Combining N-representability conditions on a budget: the valence electrons of BF⁻ at 1.90 Å

BF⁻, with its nuclei 1.90 Å apart along z. We keep 11 electrons in 8 atom-centred combinations of ROHF/cc-pVDZ orbitals of the doublet, and freeze the other 4. They are 1 = s(F), 2 = p(B→F), 3 = sp(F→B), 4 = px(F), 5 = py(F), 6 = s(B), 7 = px(B), 8 = py(B).

H = Σ h_pq E_pq + ½ Σ (pq|rs)(E_pq E_rs − δ_qr E_ps), where E_pq = a_p†a_q + b_p†b_q, and a and b annihilate up and down electrons. Our bounds are for this finite model, defined by these rounded integrals, with h_pq = h_qp, (pq|rs) = (qp|rs) = (rs|pq) and all others zero. Repulsion integrals under 5 were replaced by their mean field. All energies are in millihartree.
h11 = −6918, h22 = −3394, h33 = −6761, h44 = −6320, h55 = −6304, h66 = −2941, h77 = −2769, h88 = −2910, h12 = −195, h13 = −444, h16 = −29, h23 = −180, h26 = −462, h36 = 60, h47 = 10, h58 = 36
(11|11) = 988, (11|22) = 285, (11|33) = 768, (11|44) = 836, (11|55) = 833, (11|66) = 211, (11|77) = 222, (11|88) = 230, (22|22) = 518, (22|33) = 378, (22|44) = 317, (22|55) = 318, (22|66) = 432, (22|77) = 407, (22|88) = 443, (33|33) = 1046, (33|44) = 827, (33|55) = 825, (33|66) = 261, (33|77) = 272, (33|88) = 287, (44|44) = 876, (44|55) = 787, (44|66) = 230, (44|77) = 243, (44|88) = 251, (55|55) = 871, (55|66) = 231, (55|77) = 241, (55|88) = 254, (66|66) = 459, (66|77) = 412, (66|88) = 444, (77|77) = 415, (77|88) = 400, (88|88) = 482
(12|12) = 5, (13|13) = 68, (14|14) = 143, (15|15) = 142, (23|23) = 10, (26|26) = 71, (27|27) = 26, (28|28) = 31, (34|34) = 74, (35|35) = 74, (45|45) = 43, (67|67) = 85, (68|68) = 92, (78|78) = 22
(11|12) = 37, (11|13) = −63, (11|16) = 13, (11|23) = −15, (11|26) = 48, (11|36) = −22, (11|47) = −13, (11|58) = −14, (22|12) = −24, (22|13) = 27, (22|16) = −10, (22|23) = 12, (22|26) = 42, (22|36) = 6, (33|12) = 10, (33|13) = 85, (33|26) = 70, (33|36) = −22, (33|47) = −5, (33|58) = −8, (44|12) = 22, (44|13) = 31, (44|16) = 5, (44|23) = −5, (44|26) = 55, (44|36) = −20, (44|47) = −10, (44|58) = −10, (55|12) = 22, (55|13) = 31, (55|16) = 5, (55|23) = −5, (55|26) = 55, (55|36) = −19, (55|47) = −8, (55|58) = −11, (66|12) = −19, (66|13) = 16, (66|16) = −6, (66|23) = −6, (66|26) = −26, (66|36) = 8, (66|58) = −8, (77|12) = −17, (77|13) = 16, (77|16) = −7, (77|26) = 10, (77|58) = −5, (88|12) = −20, (88|13) = 18, (88|16) = −8, (88|26) = 14, (88|58) = −7
(12|13) = −10, (13|16) = −5, (13|23) = 6, (13|26) = 6, (14|17) = −6, (14|24) = 9, (14|27) = 6, (14|34) = 54, (14|67) = 7, (15|18) = −6, (15|25) = 9, (15|28) = 7, (15|35) = 54, (15|68) = 7, (16|26) = −5, (23|26) = 13, (24|67) = 6, (25|68) = 6, (26|36) = −6, (27|34) = 7, (27|67) = 15, (28|35) = 8, (28|68) = 19, (34|67) = 7, (35|68) = 7

What is the best lower bound on the energy E of the lowest doublet that we can find, if the conditions that we add to P, Q and G may cost 5000 in all? The variational 2-RDM (two-electron reduced density matrix) lower bound, or bootstrap, is a semidefinite program. Its unknowns are the one- and two-body moments (expectation values), and it minimizes ⟨H⟩ under conditions that the true state meets. The moments that it finds, the minimizer, need not be those of any state. They can be taken real, and averaged over spin rotations and the changes of orbitals' signs that leave H unchanged. For an open shell, averaging over rotations makes the program smaller but the bound weaker. We start with the sum rules ⟨N⟩ = 11, ⟨E_pq N⟩ = 11⟨E_pq⟩ and ⟨S²⟩ = ¾, and with ⟨O†O⟩ ≥ 0 for every O that removes two electrons (the P condition), adds two (Q) or moves one (G).

For orbital 1, say, α1 = a1†a1, β1 = b1†b1, α1′ = 1 − α1, n1 = E11, m1 = 2 − n1, q1 = n1 − 1, S1 is its spin, and z1, s1 and d1 project on zero, single and double occupation. A configuration lists the number of electrons in each orbital. The upper bound comes from a truncated configuration-interaction (CI) trial state, here multireference CISD (up to two electrons moved from 20222210, 21122210 or 20221211), at −32437.316. Its main configurations, with their weights rounded down, are 20222210 59.8%, 21122210 28.2%, 20221211 5.2%, 20222012 1.7%, 20212220 1.4%, 22022210 0.73%. We build several such states with the help of full CI, which is affordable here, and pick one with a small error. Full CI also guides the search, by showing how much is left to gain. Numbers are computed in floating point unless they are called proved. Proved bounds are rounded outwards. Unproved energies and gains can be off by 1 in their last digit, as we round them so that they add up. Working uses the printed numbers, an expectation value given without working uses the unrounded moments, and a 0 may be a small number rounded.

P, Q and G give −32446.060, which leaves a gap of 8.744. We show a few of the moments, rounded, in units of 10⁻⁴. We mostly pick ones that differ a lot from the trial state's, or that a test below depends on.
moment | meaning | trial state | minimizer
z6 | s(B) empty | 292 | 441
S2·S6 | spin correlation of p(B→F) and s(B) | −8 | 13
S2·S7 | spin correlation of p(B→F) and px(B) | 89 | 335
S3·S7 | spin correlation of sp(F→B) and px(B) | −95 | −569
S6·S7 | spin correlation of s(B) and px(B) | −9 | 146
E31 | an electron from s(F) to sp(F→B) | 136 | 200
E86² | a pair from s(B) to py(B) | −2929 | −3506
Against the trial state, the minimizer changes the terms of H that move no electrons by +8.12. Among the others, it saves most on moving a pair from s(B) to py(B) (−5.31), then an electron from s(F) to sp(F→B) (−4.07), then an electron from s(B) to p(B→F) (−2.83).

Erdahl's T1 condition is ⟨O†O + OO†⟩ ≥ 0 for any sum O of products of three annihilators. The three-body terms cancel. T2 is like T1, but for products of a creator followed by two annihilators. The negative eigenvalues of the whole T1 matrix, over spin orbitals, add up to −1973 in those units, with most weight on products of the orbitals 678 (25%), 236 (10%), 237 (8%) and 268 (7%). Those of T2 add up to −8519, led by 6†67 (7%), 7†23 (4%), 8†23 (4%) and 2†27 (3%).

To find the numbered tests, we scan thousands of simple inequalities at the minimizer, and pick a few that it breaks, favouring short ones with a large estimated gain.

T2′ extends T2 by letting each of its two squares add its own single annihilators, on any of the same orbitals, to O.
(1) This tests the amplitude for moving an electron from s(B) to p(B→F) with the T2′ operators u = a6E67, v = m6a7 and w = E27a6, writing (u,v) for ⟨u†v + vu†⟩.
(u,u) = ⟨m6 − z6 − 2 S6·S7⟩ = 913 − 441 − 2(146) = 180
(v,v) = ⟨m6 + 2 z6⟩ = 913 + 2(441) = 1795
(w,w) = ⟨1 − ½ n2 − ½ m6 + q7 + ½ n2m6 − ½ n2q7 − ½ m6q7 − 2 S2·S7⟩ = 10000 − ½(3458) − ½(913) + 43 + ½(723) − ½(43) − ½(70) − 2(335) = 7492.5
(u,v) = ⟨½ m6 + z6⟩ = ½(913) + 441 = 897.5
(u,w) = ⟨½ E26m6 + E76E27⟩ = ½(6) + (−1095) = −1092
(v,w) = ⟨−½ E26m6 + ½ E76E27⟩ = −½(6) + ½(−1095) = −550.5
For O = 7u − 3v + w, (O,O) = 49(180) + 9(1795) + 7492.5 − 42(897.5) + 14(−1092) − 6(−550.5) = −17212.5, which is impossible. The trial state gives 4997.

(2) The spin of px(B) can couple to s(B) only while that holds one electron, and S6·S7 is −¾ in a singlet and ¼ in a triplet. So S6·S7 ≤ ¼ s6.
⟨¼ s6 − S6·S7⟩ = ¼(31) − 146 ≈ −138, which is impossible. The trial state gives 18.4.

(3) An odd number of electrons in s(F) and px(B) leaves a net spin. With Y = m1 + q7 and T = S1 − 2 S6 + S7, Y + 2Tz is odd, so its square is at least 1, and averaging over rotations gives 3Y² + 4T² ≥ 3.
⟨Y²⟩ = ⟨1 + m1 + 2 z1 − s7 + 2 m1q7⟩ = 10000 + 35 + 2(2) − 9522 + 2(1) = 519
⟨T²⟩ = ⟨¾ s1 + 3 s6 + ¾ s7 − 4 S1·S6 + 2 S1·S7 − 4 S6·S7⟩ = ¾(31) + 3(31) + ¾(9522) − 4(−3) + 2(−21) − 4(146) ≈ 6644
⟨3Y² + 4T² − 3⟩ = 3(519) + 4(6644) − 30000 = −1867, which is impossible. The trial state gives 687.

(4) While s(B) holds one electron, the other orbitals have spin 0 or 1, to make ½ in all. Then S6·S = ½(S² + S6² − (S − S6)²) is ¾ or −¼. So S6·S ≤ ¾ s6.
⟨S6·S⟩ = ⟨¾ s6 + S1·S6 + S2·S6 + S3·S6 + S4·S6 + S5·S6 + S6·S7 + S6·S8⟩ = ¾(31) + (−3) + 13 + (−35) + (−5) + (−15) + 146 + 13 ≈ 137
⟨¾ s6 − S6·S⟩ = ¾(31) − 137 ≈ −114, which is impossible. The trial state gives 24. Mixing in 114/138 ≈ 83% of the trial state would repair it, so alone it can close at most that much of the gap.

Braces limit O to some orbitals. Three sets in braces give the orbitals for each of O's three factors. Doublet or quartet limits O to that spin. We can ask that a few orbitals have a positive reduced density matrix, with only the electron numbers and spins that the other orbitals can complete. Its higher moments are new unknowns, shared with any other condition on those orbitals.
A condition's cost is its number of Lagrange multipliers: one for an equation or inequality, and r(r + 1)/2 for each spin block with r rows, which makes 6304 for P, Q and G. Its least eigenvalue is that of its matrix at the current minimizer, in the moments' units, with a row for each distinct product of operators. Its gain is the rise in the bound when we add it and solve again. A density matrix has a row for each allowed state. Higher moments are chosen to make the least eigenvalue as large as possible, even where kept conditions share them.
These are the candidates, each tried on its own. Some come from the tests. The others are of types drawn at random, with any orbitals picked from many choices for a large estimated gain, at this minimizer or at the one with another candidate added.
condition | cost | least eigenvalue | gain
(a) (4) alone | 1 | – | 0.372
(b) doublet T2 on {2,6}†{2,7}{6,7} | 105 | −264 | 1.887
(c) (1) for every choice of orbitals | 336 | – | 1.709
(d) density matrix of {2,3,6,8} | 847 | −3.1 | 3.328
(e) density matrix of {1,2,6,7} | 847 | −7.2 | 2.972
(f) T1 on {2,3,5,6,8} | 875 | −105 | 1.695
(g) quartet T2 on {2,3,6,7,8} | 1275 | −90 | 2.061
(h) T2 on {2,3,6,7} | 2380 | −289 | 3.728

Do the gains add? We try some pairs.
conditions | cost | sum of their gains | gain together
(a) and (e) | 848 | 3.344 | 2.972
(a) and (f) | 876 | 2.067 | 2.336
(b) and (c) | 441 | 3.596 | 2.114
(b) and (d) | 952 | 5.215 | 4.996
(b) and (e) | 952 | 4.859 | 2.972
(b) and (f) | 980 | 3.582 | 3.533
(b) and (h) | 2485 | 5.615 | 3.728
(c) and (h) | 2716 | 5.437 | 3.873
(d) and (g) | 2122 | 5.389 | 3.838
(e) and (g) | 2122 | 5.033 | 4.120
(e) and (h) | 3227 | 6.700 | 3.991
(f) and (g) | 2150 | 3.756 | 2.724
Of these pairs, (e) and (h) overlap most, by 2.709. (a) and (f) help each other most, by 0.269.

These are all the combinations that fit the budget and leave no room for another candidate.
conditions | cost | sum of their gains | gain together
(a), (b), (c), (d), (e), (f) and (g) | 4286 | 14.024 | 5.654
(a), (b), (c), (d), (e) and (h) | 4516 | 13.996 | 5.742
(a), (b), (c), (d), (f) and (h) | 4544 | 12.719 | 5.723
(a), (b), (c), (d), (g) and (h) | 4944 | 13.085 | 5.702
(a), (b), (c), (e), (f) and (h) | 4544 | 12.363 | 4.961
(a), (b), (c), (e), (g) and (h) | 4944 | 12.729 | 4.405
(a), (b), (c), (f), (g) and (h) | 4972 | 11.452 | 4.849
(a), (d), (e), (f) and (h) | 4950 | 12.095 | 5.768
We keep (a), (d), (e), (f) and (h). Adding up the separate gains would have chosen (a), (b), (c), (d), (e), (f) and (g), and lost 0.114.

The gap is now 2.976. What is still wrong with the minimizer?
moment | meaning | trial state | minimizer
d8 | py(B) doubly occupied | 248 | 318
m6n8 | holes in s(B) times electrons in py(B) | 1002 | 1177
S5·S7 | spin correlation of py(F) and px(B) | −35 | −153
S7·S8 | spin correlation of px(B) and py(B) | 33 | 257
E31 | an electron from s(F) to sp(F→B) | 136 | 169
Against the trial state, the minimizer changes the terms of H that move no electrons by +5.57. Among the others, it saves most on moving an electron from s(F) to sp(F→B) (−2.16), then a pair from s(B) to py(B) (−1.93), then an electron from px(F) to px(B) (−1.31).

The negative eigenvalues of T1 add up to −553, led by 678 (49%), 578 (8%), 236 (6%) and 268 (4%). Those of T2 add up to −1995, led by 8†78 (15%), 6†58 (5%), 6†25 (4%) and 2†78 (4%).

(5) This tests the spins and occupations of s(B), px(B) and py(B) with the T1 operators u = a6a7b8 and v = a6b7a8.
(u,u) = ⟨α6α7β8 + α6′α7′β8′⟩ = ⟨¼ m6 + ¼ n8 − ¼ m6q7 − ¼ m6n8 + ¼ q7n8 + ⅓ S6·S7 − ⅓ S6·S8 − ⅓ S7·S8⟩ = ¼(728) + ¼(1352) − ¼(101) − ¼(1177) + ¼(−129) + ⅓(−12) − ⅓(−4) − ⅓(257) ≈ 80
(v,v) = ⟨α6β7α8 + α6′β7′α8′⟩ = ⟨¼ m6 + ¼ n8 − ¼ m6q7 − ¼ m6n8 + ¼ q7n8 − ⅓ S6·S7 + ⅓ S6·S8 − ⅓ S7·S8⟩ = ¼(728) + ¼(1352) − ¼(101) − ¼(1177) + ¼(−129) − ⅓(−12) + ⅓(−4) − ⅓(257) ≈ 85
(u,v) = ⟨−a7†b8†b7a8⟩ = ⟨⅔ S7·S8⟩ = ⅔(257) ≈ 171
For O = u − v, (O,O) = 80 + 85 − 2(171) = −177, which is impossible. The trial state gives 298.

(6) W = S5·S8 − 3 S7·S8 vanishes unless py(B) has an unpaired electron. If only orbital 5 has one too, W ≥ −¾, and if only 7 has, W ≥ −¾. If both have, W is −½ in the quartet and ½ ± ½√13 in the doublets. So, rounding down, W ≥ −(11/8) s8.
⟨(11/8) s8 + S5·S8 − 3 S7·S8⟩ = (11/8)(716) + (−456) − 3(257) = −242.5, which is impossible. The trial state gives 289.

Leaving out each addition in turn would lose 0.000, 0.817, 0.045, 0.026 and 0.232. So (4) could now be dropped. For comparison, P, Q and G would leave 3.871 with all of T1 at a cost of 15792, or 1.453 with all of T2′ at a cost of 164856.

For the member of the multiplet with Sz = S, which S₊ annihilates, instead of the average over rotations, P, Q and G alone would cost 18200 and leave an energy gap of 4.255.

For the conditions that we kept, the Lagrange multipliers write H as a constant plus terms with nonnegative expectation values (a sum-of-squares certificate, too long to print). Rounding them and the trial state, checking in exact arithmetic and rounding the result outwards proves −32440.293 ≤ E ≤ −32437.316.
Evaluating the certificate in the trial state shows where the remaining gap is, rounded so as to add up: 0.094 in P, 0.981 in Q, 1.144 in G, 0.451 in the density matrix of {2,3,6,8}, 0.055 in the density matrix of {1,2,6,7}, 0.042 in T1 on {2,3,5,6,8} and 0.209 in T2 on {2,3,6,7}. The other condition has under 0.001. Full CI gives −32438.515, so 1.199 of the gap is the trial state's own error.